Ising model on the close-packed bilayer, with J₁, J₁′, J₂, Y and h

The infinite close-packed bilayer consists of the integer points (x, y, z) with z = 0 or 1 and x − y ≡ z mod 3, with metric R² = x² + xy + y² + 2z². Each site has a spin σ = ±1, and H = Σ J σᵢσⱼ + Σ Y σᵢσⱼσₖσₗ − Σ h σᵢ, counting each pair once, with couplings labelled by symmetry class. Y acts on every image of the regular tetrahedron (2,−1,0), (0,0,0), (1,1,0), (1,0,1) (1 per site).

class | R² | example | pairs per site
1 | 3 | (0,0,0) to (1,1,0), Δz = 0 | 3
1′ | 3 | (0,0,0) to (1,0,1), Δz = ±1 | 3/2
2 | 6 | (0,0,0) to (0,2,1) | 3/2

Bound the ground-state energy per site, E₀, for (J₁, J₁′, J₂, Y, h) = (3, 3, 2, −1, 21), (12, 5, 8, −5, 19) and (5, 1, 2, 3, 3).

With spatial averages M = ⟨σ⟩, C = ⟨σᵢσⱼ⟩ and U = ⟨σᵢσⱼσₖσₗ⟩, the energy per site is E = 3J₁C₁ + (3/2)J₁′C₁′ + (3/2)J₂C₂ + YU − hM. An inequality that holds in every state of a small cluster can be averaged over all the cluster's symmetry images. That makes it a linear constraint on these moments in any configuration, periodic or not. Below, a, b, c, … are the values on a cluster's sites, in order, and brackets give the classes of their pairs. Each step adds a constraint that the last optimum violates, and minimizes E again. The steps were picked from a wider search, with the final certificate known.

For (3, 3, 2, −1, 21), E = −21M + 9C₁ + (9/2)C₁′ + 3C₂ − U. Term by term, E ≥ −77/2 at the moments (M, C₁, C₁′, C₂, U) = (1, −1, −1, −1, 1).
On the pair a (0,0,0), b (1,1,0) [in class 1], L₁ = ⟨(1−a)(1−b)⟩ = 1 − 2M + C₁ ≥ 0. It was −2 at the last optimum; now linear programming gives E ≥ −41/2 at (1, 1, −1, −1, 1).
On (0,0,0), (0,2,1) [in class 2], L₂ = ⟨(1−a)(1−b)⟩ = 1 − 2M + C₂ ≥ 0. It was −2; now E ≥ −35/2 at (0, −1, −1, −1, 1).
On the equilateral triangle a (0,0,0), b (1,1,0), c (1,0,1) [ab in class 1; ac, bc in 1′], ⟨(a+b+c)²⟩ = 3 + 2C₁ + 4C₁′ ≥ 1, as the sum is odd, so L₃ = 1 + C₁ + 2C₁′ ≥ 0. It was −2; now E ≥ −29/2 at (1, 1, −1, 1, 1).
On (0,0,0), (1,0,1) [in class 1′], L₄ = ⟨(1−a)(1−b)⟩ = 1 − 2M + C₁′ ≥ 0. It was −2; now E ≥ −27/2 at (1/3, −1/3, −1/3, −1/3, 1).
On the square a (0,0,0), b (1,1,0), c (−1,1,1), d (0,2,1) [ab, cd in 1; ac, bd in 1′; ad, bc in 2], ⟨(a+b+c+d−1)²⟩ = 5 − 8M + 4C₁ + 4C₁′ + 4C₂ ≥ 1, so L₅ = 1 − 2M + C₁ + C₁′ + C₂ ≥ 0. It was −2/3; now E ≥ −23/2 at (1/2, 0, 0, 0, 1).
On the regular tetrahedron a (2,−1,0), b (0,0,0), c (1,1,0), d (1,0,1), add these lines, whose means follow the arrows:
  −2(a + b + c + d) → −8M
  ab + ac + bc → 3C₁
  ad + bd + cd → 3C₁′
  −abcd → −U
Over 2⁴ states the least sum is −3, so L₆ = 3 − 8M + 3C₁ + 3C₁′ − U ≥ 0. It was −2; now E ≥ −10 at (1/4, −1/2, 1/2, −1/2, 1).
On the regular tetrahedron a (2,−1,0), b (0,0,0), c (1,1,0), d (1,0,1) [ab, ac, bc in 1; ad, bd, cd in 1′; abcd in U], ⟨(1−a)(1−b)(1−c)(1+d) + (1+a)(1+b)(1+c)(1−d)⟩ = 2 + 6C₁ − 6C₁′ − 2U, so L₇ = 1 + 3C₁ − 3C₁′ − U ≥ 0. It was −3; now E ≥ −97/10 at (2/5, −1/5, 1/5, −1/5, −1/5).
On the regular octahedron a (0,0,0), b (1,1,0), c (−1,2,0), d (1,0,1), e (−1,1,1), f (0,2,1) [ab, ac, bc, de, df, ef in 1; ad, ae, bd, bf, ce, cf in 1′; af, be, cd in 2], ⟨(a+b+c+d+e+f−3)²⟩ = 15 − 36M + 12C₁ + 12C₁′ + 6C₂ ≥ 1, so L₈ = 7 − 18M + 6C₁ + 6C₁′ + 3C₂ ≥ 0. It was −4/5; now E ≥ −9 at (1/2, 0, 1/3, 0, 0).
The certificate is E + 9 = (3/4)L₁ + (3/8)L₂ + (3/8)L₆ + (5/8)L₇ + (7/8)L₈, in which no term is negative. From above, a search of periodic cells suggests σ = −1 only at (0,0,0), (1,0,1), with periods (2,2,0), (−2,4,0) (8-site cell). Per cell 12 of 24, 4 of 12 and 6 of 12 pairs are antiparallel, which matches the optimum, so E₀ = −9.
Relative to the ordering energy (a uniformly random configuration’s energy minus this one’s), 9, the gap went 328%, 128%, 94%, 61%, 50%, 28%, 11%, 7.8%, 0, and dropping one constraint reopens it to 5.6% (L₁), 5.6% (L₂), 5.6% (L₆), 11% (L₇) or 7.8% (L₈). For general couplings the multipliers are (6Y + 3h − 6J₁ − 6J₁′ − 9J₂)/4 on L₁, (3J₂ + 3h − 18J₁ − 6J₁′ − 6Y)/8 on L₂, (h − 6J₁ − 3J₂ − 6Y)/8 on L₆, (6J₁ + 3J₂ − 2Y − h)/8 on L₇ and (6J₁ + 2J₁′ + 3J₂ + 2Y − h)/8 on L₈. Varying J₂ alone, the proof holds for 1 ≤ J₂ ≤ 7/3. Below 1 the structure is beaten by σ = −1 only where y ≡ 0 mod 3 (6-site cell), with moments (1/3, −1/3, 1/9, 1/9, −1/3).

For (12, 5, 8, −5, 19), E = −19M + 36C₁ + (15/2)C₁′ + 12C₂ − 5U. With L₁ to L₈, E ≥ −493/18 at (−4/9, −7/9, −1/9, −1, −1).
On (0,0,0), (1,1,0), (−1,2,0) [all pairs in class 1], (a+b+c)² ≥ 1 gives L₉ = 1 + 3C₁ ≥ 0. It was −4/3; now E ≥ −151/6 at (−1/3, −1/3, −1/3, −1, 1).
On (0,0,0), (1,1,0), (0,2,1) [ab in 1; bc in 1′; ac in 2], (a+b+c)² ≥ 1 gives L₁₀ = 1 + C₁ + C₁′ + C₂ ≥ 0. It was −2/3; now E ≥ −47/2 at (0, −1/3, −1/3, −1/3, 1).
On a (0,0,0), b (1,1,0), c (−1,2,0), d (1,0,1), e (0,2,1) [ab, ac, bc, de in 1; ad, bd, be, ce in 1′; ae, cd in 2], ⟨(a+b+c+d+e)²⟩ = 5 + 8C₁ + 8C₁′ + 4C₂ ≥ 1, so L₁₁ = 1 + 2C₁ + 2C₁′ + C₂ ≥ 0. It was −2/3; now E ≥ −197/10 at (1/5, −1/3, −1/15, −1/5, 1/5).
On the sites of L₈, ⟨(a+b+c+d+e+f−1)²⟩ = 7 − 12M + 12C₁ + 12C₁′ + 6C₂ ≥ 1, so L₁₂ = 1 − 2M + 2C₁ + 2C₁′ + C₂ ≥ 0. It was −2/5; now E ≥ −17 at (0, 0, 0, −1, 1).
The certificate is E + 17 = (19/4)L₇ + (11/8)L₁₁ + (19/2)L₁₂ + (9/8)(1 + C₂) + (1/4)(1 − U). Take σ = −1 only at (0,0,0), (1,1,0), (0,3,0), (1,0,1), with periods (2,2,0), (−2,4,0) (8-site cell). Per cell 12 of 24, 6 of 12 and 12 of 12 pairs are antiparallel, which matches the optimum, so E₀ = −17.
Relative to the ordering energy, 17, the gap went 61%, 48%, 38%, 16%, 0, and dropping one constraint reopens it to 56% (L₇), 0.98% (L₁₁) or 16% (L₁₂). As C₁′ = −(1/6)L₇ + (1/4)L₁₁ − (1/4)(1 + C₂) + (1/6)(1 − U), any configuration within ε of E₀ has −(2/9)ε ≤ C₁′ ≤ (2/3)ε.

For (5, 1, 2, 3, 3), E = −3M + 15C₁ + (3/2)C₁′ + 3C₂ + 3U. With L₁ to L₁₂, E ≥ −21/2 at (0, −1/3, 1/3, −1, −1).
The certificate is E + 21/2 = (1/2)L₇ + (7/2)L₉ + (3/2)L₁₂ + (3/2)(1 + C₂) + (7/2)(1 + U). Take σ = −1 only where x + y + z ≡ 0 mod 2 (4-site cell). Per cell 8 of 12, 2 of 6 and 6 of 6 pairs are antiparallel, which matches the optimum, so E₀ = −21/2.
Relative to the ordering energy, 21/2, dropping one constraint reopens the gap to 19% (L₉). Dropping just L₇ or L₁₂ costs nothing. The simpler choice of σ = −1 only where z ≡ 1 mod 2 (2-site cell) has moments (0, 1, −1, −1, −1), so the certificate's nonzero terms are L₇ = 8 and L₉ = 4, and it lies (1/2)·8 + (7/2)·4 = 18 above the lower bound.

The searches whose results were kept took 0.9 s.